Torsional levels of fluoro(difluoromethyl)silane

Let φ be the H–C–Si–F dihedral angle of fluoro(difluoromethyl)silane (SMILES F[SiH2]C(F)F). In cm⁻¹, on 2π-periodic functions,

H = −F d²/dφ² + V, F = 0.847, V = 406 − 205 cos φ − 4 cos 2φ + 299 cos 3φ.

V was fitted to MP2/def2-TZVP energies along a relaxed scan (rms error 3 cm⁻¹), and F to the inverse reduced moment of inertia; the rounded numbers define H. Let E₀ < E₁ < … be the levels whose states are even in φ. Bound the ground level E₀ and the spacings above it, and find what they prove about the shape of fluoro(difluoromethyl)silane. All claims are about this model, not about experiment.

Bounds, including derived ones, the tabulated min U and any figure marked "at least" or "at most", are rounded outwards (lower ones down, upper ones up). Percentages come from the printed numbers.

Between 0° and 180°, V peaks at 0° (496.0) and 124° (814.7). The well at 56° has V = 0.383 and V″ = 2745.62, so its harmonic quantum is √(2·0.847·2745.62) = 68.199 and its harmonic ground level 34.483. The well at 180° has V = 308.000 and V″ = 2502.00, so its harmonic quantum is √(2·0.847·2502.00) = 65.103 and its harmonic ground level 340.552.

For any S(φ), Barta's inequality with exp S gives E₀ ≥ min U, where U = V − 0.847(S″ + S′²). A cosine series S makes U a polynomial in cos φ, whose minimum is checked by Sturm's theorem.

S = 18.4 cos φ − 8.1 cos 2φ gives U ≈ 151.5 + 63.1 cos φ + 111.9 cos 2φ + 46.5 cos 3φ + 111.1 cos 4φ, with the minima 19.2 at 55° and 26.5 at 132°.

S = −0.79 cos φ + 1.968 cos 2φ − 4.81 cos 3φ gives a U with the minima 32.96 at 51°, 32.94 at 63° and 269 at 158°.

S = 16.663 cos φ − 8.7107 cos 2φ − 0.634 cos 3φ − 0.9796 cos 4φ gives a U with the minima 33.267 at 50°, 33.268 at 63° and 33.347 at 148°.

cosines in S | best min U found | distance to the upper bound 33.998356, relative to the zero-point energy 33.6 | time
1 | 0.3 | 100% | 60 ms
2 | 19.2 | 44% | 100 ms
3 | 32.9 | 3.3% | 100 ms
4 | 33.26 | 2.2% | 200 ms
6 | 33.925 | 0.22% | 300 ms
8 | 33.984 | 0.043% | 500 ms
12 | 33.9973 | 0.0031% | 1.0 s

Excited levels need another argument. Keep cos mφ for m ≤ M. Within the omitted waves H ≥ 0.847m², and only the first 3 of them couple back, so a finite matrix bounds every level from below. That floor passes E₅ only from m ≈ √(340.0/0.847) = 20.0. The upper ends are Ritz values, and the results after this table use M = 42. Rows that would repeat the one above are left out.

M | E₀ | E₅ | time
12 | [16, 36] | [216, 405] | 10 ms
18 | [33.956, 34.026] | [266, 341] | 10 ms
24 | [33.99830, 33.99844] | [338.4, 340.1] | 20 ms
30 | [33.998355, 33.998356] | [340.032937, 340.032938] | 20 ms

In this table Barta's bound with 4 cosines is passed at M = 18. The lowest harmonic level, 34.483, is too high by at least 0.48.

With E₁ in [100.2007, 100.2008], the spacing E₁ − E₀ is 66.202 to 66.203. The same truncation works in the other sector, where the bounds are subtracted before rounding. Among sin mφ, the lowest level is at most 2×10⁻⁹ above E₀. E₀ is about 462.0 below the lowest peak, at 0°.

Which levels belong to the well at 180°? A Ritz vector's residual, over the certified distance to the neighbouring levels, bounds the error in any probability (Davis–Kahan), here by 4×10⁻⁶. The weights from 124° to 180°, with its symmetric images, are:

level | energy | weight
E₀ | [33.998355, 33.998356] | ≤ 0.001
E₁ | [100.2007, 100.2008] | ≤ 0.001
E₂ | [164.3053, 164.3054] | ≤ 0.001
E₃ | [226.1664, 226.1665] | ≤ 0.001
E₄ | [285.5921, 285.5922] | ≤ 0.001
E₅ | [340.032937, 340.032938] | ≥ 0.999

So E₅ is the first of these levels to lie mostly in that range, and it is below the well's rim, 814.7. That conformer of fluoro(difluoromethyl)silane is 306.03 to 306.04 cm⁻¹ above the ground level. Against the well at 56°, the minima alone would say 307.62, and the harmonic levels 306.07.

Gaps and ratios use the printed bounds unless stated. Intermediate decimals and uncertified values are each rounded from full precision, but the harmonic levels and the differences between wells use the printed ones.